Two-electron density-matrix bounds for CH₃SiH₂ with Si–C at 3.8 Å, (7e, 7o)

The model geometry is Cs, with these bond lengths in Å: Si–C 1.89; C–H1 1.10; C–H2, C–H3 1.10; Si–H4, Si–H5 1.50. Angles: H1–C–Si 111°, H2–C–Si 111°, H4–Si–C 112°. Dihedrals: H1–C–Si–H4 61°, H2–C–Si–H4 −179°, H3–C–Si–H4 −59°. From there Si–C is set to 3.8 Å, the pieces moving rigidly. H is the Coulomb Hamiltonian of 7 electrons in the 7 natural orbitals of a ²A′ CASSCF/def2-SVP solution, with 9 inner orbitals (7 a′, 2 a″) kept full. This finite model is defined by its integrals in double precision, and its lower bounds say nothing about the continuum.

Orbitals (Cs labels; main atomic weights):
1 (a′): σ(C–H2, C–H3); H2/H3 1s 44%, C 2p 27%
2 (a″): σ(C–H2, C–H3); C 2p 55%, H2/H3 1s 44%
3 (a′): on Si; Si 3s 53%, Si 3p 45%
4 (a′): on C; C 2p 84%, C 2s 12%
5 (a′): Si 3p
6 (a″): σ*(C–H2, C–H3); H2/H3 1s 54%, C 2p 41%
7 (a′): σ*(C–H2, C–H3); H2/H3 1s 52%, C 2s 24%

The determinant Φ with occupations |2221000⟩ and unpaired spins up lies at −329.4342 hartree. E is H's lowest doublet eigenvalue, in millihartree (mEh) from there, and −E will be called the correlation energy. How closely does each positivity condition bound E, and what does it forbid?

Energy bounds are rounded outwards (lower ones down, upper ones up). The gaps and percentages that follow come from the printed numbers, and are rounded down where marked ≥.

⟨H⟩ is linear in the one- and two-electron density matrices (the moments), so its minimum under conditions that every state obeys is a lower bound, here certified in interval arithmetic. The minimizing moments are called the optimum. With annihilators a, occupations n = a†a and their total N, ⟨B†B⟩ ≥ 0 for any linear combination B of monomials aa (D), a†a† (Q) or a†a (G). For aaa (T1) or a†aa (T2), the three-electron terms cancel in ⟨B†B + BB†⟩ ≥ 0. With S_z = S = 1/2, the sum rules are ⟨X(N↑ − 4)⟩ = ⟨X(N↓ − 3)⟩ = ⟨XS₊⟩ = 0 for X = 1 or a†a. They fix 6 ↑↑, 12 ↑↓ and 3 ↓↓ electron pairs, and 3, 12 and 6 hole pairs. The 923 distinct moments fill blocks of these sizes.
operators | A′ | A″
D, Q, ΔS_z = 0 | 29 | 20
D, Q, ΔS_z = ±1 | 11 | 10
G, ΔS_z = 0 | 58 | 40
G, ΔS_z = ±1 | 29 | 20
T1, ΔS_z = ±1/2 | 75 | 72
T1, ΔS_z = ±3/2 | 15 | 20
T2, ΔS_z = ±1/2 | 260 | 230
T2, ΔS_z = ±3/2 | 75 | 72

H couples Φ by V = 92 mEh to a function with occupations |2201200⟩ that lies Δ = 417 above it, so those two alone reach about Δ/2 − √(V² + Δ²/4) = −19. Full CI (404 ²A′ functions) gives a state Ψ with the leading weights |2221000⟩ 0.931, |2201200⟩ 0.044, |1121011⟩ 0.0074, |2021020⟩ 0.0045, |0221002⟩ 0.0034, |2211100⟩ 0.0021 and occupations 1.982, 1.977, 1.906, 1.001, 0.094, 0.021, 0.020. Ψ proves E ≤ −57.8259 and is numerically exact, so a lower bound's gap to that is its own slack. Among cheaper upper bounds, CISD (89 functions) gives −55.3, CISDT (239 functions) gives −55.6 and CISDTQ (361 functions) gives −57.802, with excitations counted by orbital occupations.

In the ladder, Pauli caps each spin orbital at one electron. An eigenvalue is the least value of a condition's mean square over B with coefficients of norm 1, and the last column has those below −10⁻⁵ of the next two conditions, at each optimum.
conditions | E ≥ | gap | gap over −E | seconds | eigenvalues
D | −2748 | 2690.1741 | 4652% | 0.3 | Q −2.5, G −8.9
D+Pauli | −2060 | 2002.1741 | 3462% | 0.3 | Q −1.0, G −4.6
DQ | −375 | 317.1741 | 548% | 0.4 | G −1.1, T1 −0.46
DG | −61.41 | 3.5841 | 6.2% | 0.7 | Q −0.015, T1 −0.012
DQG | −60.48 | 2.6541 | 4.6% | 0.7 | T1 −0.0039, T2 −0.0079
DQG+T1 | −58.191 | 0.3651 | 0.63% | 1.2 | T2 −0.00064
DQG+T2 | −57.8530 | 0.0271 | 0.047% | 7.5 | –
DQG+T1+T2 | −57.8524 | 0.0265 | 0.046% | 8.5 | –

D alone lets orbital 3 [on Si] hold 3.47 electrons, and Pauli closes 26% of the D gap.

The D+Pauli optimum violates Q, for example on orbital 3 [on Si]. For B = a†₃↑a†₃↓, B†B = (1−n₃↑)(1−n₃↓) = 1 − n₃↑ − n₃↓ + n₃↑n₃↓ has the mean 0.046 in Ψ, but −0.990 in that optimum. In all, Q closes 84% of the D+Pauli gap. Imposing this inequality alone gives E ≥ −1807, or 15% of the gain from Q.

The DQ optimum violates G, for example on orbitals 3 [on Si], 4 [on C] and 5 [Si 3p]. Take B₁ = a†₄↑a₅↓ and B₂ = a†₄↑a₃↓.
rounded mean of | Ψ | DQ
B₁†B₁ = (1−n₄↑)n₅↓ = n₅↓ − n₄↑n₅↓ | 0.001 | 0.118
B₂†B₂ = n₃↓(1−n₄↑) = n₃↓ − n₃↓n₄↑ | 0.002 | −0.023
B₁†B₂ = (1 − n₄↑)a†₅↓a₃↓ | 0.000 | 0.272
The last column's −0.023 for B₂ is already impossible, and the cross term makes it worse. For B = B₁ − B₂, ⟨B†B⟩ = 0.118 − 0.023 − 2×0.272 = −0.449, against 0.003 in Ψ. In all, G closes 99.2% of the DQ gap. Imposing this 2×2 block alone gives E ≥ −373, or 0.6% of the gain from G. All of G on these 3 orbitals gives E ≥ −351, or 7.6% of that gain.

The DG optimum violates Q, for example on orbitals 1 [σ(C–H2, C–H3)], 3 [on Si], 4 [on C] and 5 [Si 3p]. Take B₁ = a†₄↓a†₅↑, B₂ = a†₃↓a†₄↑ and B₃ = a†₁↑a†₁↓.
rounded mean of | Ψ | DG
B₁†B₁ = (1−n₄↓)(1−n₅↑) = 1 − n₄↓ − n₅↑ + n₄↓n₅↑ | 0.9495 | 0.9436
B₂†B₂ = (1−n₃↓)(1−n₄↑) = 1 − n₃↓ − n₄↑ + n₃↓n₄↑ | 0.0022 | 0.0090
B₃†B₃ = (1−n₁↑)(1−n₁↓) = 1 − n₁↑ − n₁↓ + n₁↑n₁↓ | 0.0044 | 0.0046
B₁†B₂ = a₅↑a₄↓a†₃↓a†₄↑ = a†₃↓a†₄↑a₅↑a₄↓ | 0.0367 | 0.0803
B₁†B₃ = a₅↑a₄↓a†₁↑a†₁↓ = a†₁↑a†₁↓a₅↑a₄↓ | −0.0031 | −0.0385
B₂†B₃ = a₄↑a₃↓a†₁↑a†₁↓ = a†₁↑a†₁↓a₄↑a₃↓ | −0.0002 | 0.0018
For B = B₁ − 6B₂ + 6B₃, the last column gives ⟨B†B⟩ = 0.9436 + 36×0.0090 + 36×0.0046 − 12×0.0803 − 12×0.0385 − 72×0.0018 = −0.1220, against 0.7239 in Ψ. In all, Q closes 26% of the DG gap. Imposing this 3×3 block alone gains next to nothing. All of Q on these 4 orbitals gives E ≥ −61.31, or 11% of the gain from Q.

The DQG optimum violates T1, for example on orbitals 1 [σ(C–H2, C–H3)], 3 [on Si] and 7 [σ*(C–H2, C–H3)]. For B = a₇↓a₃↑a₁↓ (braces are anticommutators), {B†, B} = n₁↓n₃↑n₇↓ + (1−n₁↓)(1−n₃↑)(1−n₇↓) = 1 − n₁↓ − n₃↑ − n₇↓ + n₁↓n₃↑ + n₁↓n₇↓ + n₃↑n₇↓ has the mean 0.003 in Ψ, but −0.002 in that optimum. In all, T1 closes 86% of the DQG gap. Imposing this inequality alone gains next to nothing. All of T1 on these 3 orbitals gains next to nothing.

The DQG optimum violates T2, for example on orbitals 1 [σ(C–H2, C–H3)], 5 [Si 3p] and 7 [σ*(C–H2, C–H3)]. For B = a†₅↓a₇↓a₁↓, {B†, B} = n₁↓(1−n₅↓)n₇↓ + (1−n₁↓)n₅↓(1−n₇↓) = n₅↓ − n₁↓n₅↓ + n₁↓n₇↓ − n₅↓n₇↓ has the mean 0.003 in Ψ, but −0.003 in that optimum. In all, T2 closes 99% of the DQG gap. Imposing this inequality alone gains next to nothing. All of T2 on these 3 orbitals gains next to nothing.

T2 closes 93% of the DQG+T1 gap. Its eigenvalue −0.00064 at that optimum belongs to B = 0.53 n₅↑a₃↓ + 0.49 n₅↓a₃↓ − 0.36 n₃↑a₃↓ + 0.28 a†₃↑a₅↓a₅↑ − 0.20 n₄↓a₃↓ + …

The optima's moments, here and above, are uncertified. In this selection, n with no arrow counts both spins, and S is an orbital's spin.
rounded mean of | Ψ | DQG+T1+T2 | DQG+T1 | DQG | DQ
n₁ | 1.982 | 1.982 | 1.982 | 1.980 | 1.698
n₂ | 1.977 | 1.977 | 1.976 | 1.976 | 1.699
n₃ | 1.906 | 1.906 | 1.905 | 1.900 | 1.004
n₄ | 1.001 | 1.001 | 1.001 | 1.001 | 1.003
n₅ | 0.094 | 0.094 | 0.095 | 0.100 | 0.994
n₆ | 0.021 | 0.021 | 0.021 | 0.023 | 0.301
n₇ | 0.020 | 0.020 | 0.020 | 0.020 | 0.301
a†₅↑a†₅↓a₃↓a₃↑ | −0.206 | −0.206 | −0.206 | −0.205 | 0.009
a†₆↑a†₆↓a₂↓a₂↑ | −0.069 | −0.069 | −0.070 | −0.074 | −0.151
a†₇↑a†₇↓a₁↓a₁↑ | −0.060 | −0.060 | −0.061 | −0.071 | −0.125
S₁·S₂ | −0.006 | −0.006 | −0.006 | −0.005 | 0.044
S₆·S₇ | −0.005 | −0.005 | −0.006 | −0.005 | 0.030

So −57.8524 ≤ E ≤ −57.8259. CISD provably holds at least 55.3/60.48 ≥ 91.4% of the correlation energy by DQG, and 55.3/57.8524 ≥ 95.5% by DQG+T1+T2.